Sharing out the kinetic energy in H₆⁵⁺ as a piece of the triangular lattice

Nuclei 1–6, each of charge 1, are fixed in the xy plane at (0,0), (1,1), (3,1), (4,0), (4,2) and (5,1), with x in units of 0.5 and y in units of 0.5√3. An electron in ℝ³, at distances r₁, …, r₆ from them, has H = −½Δ − 1/r₁ − … − 1/r₆ in atomic units. How well do fragments of fewer than 6 nuclei bound its ground energy E from below?

Bounds are rounded outwards (lower ones down, upper ones up). Gaps, and the percentages of them closed, come from the printed bounds.

The point group is Cs, and no two sites are equivalent. The distances are
site | to 1 | to 2 | to 3 | to 4 | to 5 | to 6
1 | 0 | 1 | 1.73 | 2 | 2.65 | 2.65
2 | 1 | 0 | 1 | 1.73 | 1.73 | 2
3 | 1.73 | 1 | 0 | 1 | 1 | 1
4 | 2 | 1.73 | 1 | 0 | 1.73 | 1
5 | 2.65 | 1.73 | 1 | 1.73 | 0 | 1
6 | 2.65 | 2 | 1 | 1 | 1 | 0

If H is an average of Hamiltonians with charges on fewer sites, E is at least the average of their ground energies, since H's ground state is a trial state for each of these fragments. Single atoms do best with charge 6 each and the weights 1/6, 1/6, 1/6, 1/6, 1/6 and 1/6, which gives E ≥ −18. For more sites, a search with linear programs picks weights, and charges in steps of 0.5. Beyond pairs it skips some sets of sites, favouring the most spread out. Pairs are certified in spheroidal coordinates, larger fragments by Birman–Schwinger.

With nearest-neighbour pairs:
−½Δ − 3/r₁ − 3/r₂ (sites 1 apart) ≥ −8.199, weight 1/3
−½Δ − 3/r₃ − 3/r₅ (sites 1 apart) ≥ −8.199, weight 1/3
−½Δ − 3/r₄ − 3/r₆ (sites 1 apart) ≥ −8.199, weight 1/3
The charges add up: (1/3)(3) = 1 on {1}; (1/3)(3) = 1 on {2}; (1/3)(3) = 1 on {3}; (1/3)(3) = 1 on {4}; (1/3)(3) = 1 on {5}; (1/3)(3) = 1 on {6}. So E ≥ −(1/3)(8.199) − (1/3)(8.199) − (1/3)(8.199) ≥ −8.199.

With all pairs:
−½Δ − 3/r₁ − 3/r₃ (sites 1.73 apart) ≥ −6.425, weight 1/3
−½Δ − 3/r₂ − 3/r₆ (sites 2 apart) ≥ −6.108, weight 1/3
−½Δ − 3/r₄ − 3/r₅ (sites 1.73 apart) ≥ −6.425, weight 1/3
The charges add up: (1/3)(3) = 1 on {1}; (1/3)(3) = 1 on {2}; (1/3)(3) = 1 on {3}; (1/3)(3) = 1 on {4}; (1/3)(3) = 1 on {5}; (1/3)(3) = 1 on {6}. So E ≥ −(1/3)(6.425) − (1/3)(6.108) − (1/3)(6.425) ≥ −6.320.

With triples:
−½Δ − 2/r₁ − 2/r₃ − 2/r₆ (sites 1.73, 2.65, 1 apart) ≥ −5.391, weight 1/2
−½Δ − 2/r₂ − 2/r₄ − 2/r₅ (sites 1.73, 1.73, 1.73 apart) ≥ −4.823, weight 1/2
The charges add up: (1/2)(2) = 1 on {1}; (1/2)(2) = 1 on {2}; (1/2)(2) = 1 on {3}; (1/2)(2) = 1 on {4}; (1/2)(2) = 1 on {5}; (1/2)(2) = 1 on {6}. So E ≥ −(1/2)(5.391) − (1/2)(4.823) ≥ −5.107.

With quadruples:
−½Δ − 0.5/r₁ − 1.5/r₂ − 1.5/r₃ − 2/r₆ (sites 1, 1.73, 2.65, 1, 2, 1 apart) ≥ −4.960, weight 13/41
−½Δ − 1/r₁ − 1.5/r₂ − 1.5/r₃ − 2/r₆ ≥ −5.243, weight 5/41
−½Δ − 1.5/r₁ − 1/r₃ − 1.5/r₄ − 1.5/r₅ (sites 1.73, 2, 2.65, 1, 1, 1.73 apart) ≥ −4.164, weight 5/41
−½Δ − 2/r₁ − 1.5/r₃ − 2/r₄ − 2/r₅ ≥ −6.375, weight 6/41
−½Δ − 2/r₁ − 1.5/r₄ − 1.5/r₅ − 1/r₆ (sites 2, 2.65, 2.65, 1.73, 1, 1 apart) ≥ −4.299, weight 5/41
−½Δ − 2/r₂ − 2/r₄ − 2/r₅ (sites 1.73, 1.73, 1.73 apart) ≥ −4.823, weight 7/41
The charges add up: (13/41)(0.5) + (5/41)(1) + (5/41)(1.5) + (6/41)(2) + (5/41)(2) = 1 on {1}; (13/41)(1.5) + (5/41)(1.5) + (7/41)(2) = 1 on {2}; (13/41)(1.5) + (5/41)(1.5) + (5/41)(1) + (6/41)(1.5) = 1 on {3}; (5/41)(1.5) + (6/41)(2) + (5/41)(1.5) + (7/41)(2) = 1 on {4}; (5/41)(1.5) + (6/41)(2) + (5/41)(1.5) + (7/41)(2) = 1 on {5}; (13/41)(2) + (5/41)(2) + (5/41)(1) = 1 on {6}. So E ≥ −(13/41)(4.960) − (5/41)(5.243) − (5/41)(4.164) − (6/41)(6.375) − (5/41)(4.299) − (7/41)(4.823) ≥ −5.001.

All 6 nuclei together, with 9 Sturmian shells each, give −4.7164 ≤ E ≤ −4.7081 in 1.1 s. Gaps are measured from −4.7081.
fragments | site sets tried | lower | gap/(−E) | previous gap closed | added time
atoms | 6 | −18 | 282% | – | –
nearest-neighbour pairs | 7 | −8.199 | 74% | 74% | 0.1 s
all pairs | 15 | −6.320 | 34% | 54% | 0.2 s
triples | 9 | −5.107 | 8.5% | 75% | 10 s
quadruples | 7 | −5.001 | 6.2% | 27% | 33 s

By weight, the chosen pairs are 1.82 apart, against 1.55 over all 15 pairs. Searching again without one pair takes −6.320 to −6.656 for {1,3}, −6.656 for {4,5} and −6.593 for {2,6}. The pair bound lets each fragment choose its own state, with these uncertified moments:
state | ⟨−½Δ⟩ | ⟨1/r⟩ at 1 | ⟨1/r⟩ at 2 | ⟨1/r⟩ at 3 | ⟨1/r⟩ at 4 | ⟨1/r⟩ at 5 | ⟨1/r⟩ at 6
{1,3}, charges 3, 3 | 4.00 | 1.74 | – | 1.74 | – | – | –
{2,6}, charges 3, 3 | 4.13 | – | 1.71 | – | – | – | 1.71
{4,5}, charges 3, 3 | 4.00 | – | – | – | 1.74 | 1.74 | –
all 6 | 1.4 | 0.563 | 0.879 | 1.51 | 1.05 | 0.990 | 1.13
On average they pay 4.04 of kinetic energy for 10.4 of attraction, where the real state pays 1.4 for 6.1.

The nuclei repel by at least 11.06, so the −8.199 from nearest-neighbour pairs, unlike the atoms' bound, puts this geometry above −0.5, the energy of hydrogen and 5 distant bare nuclei.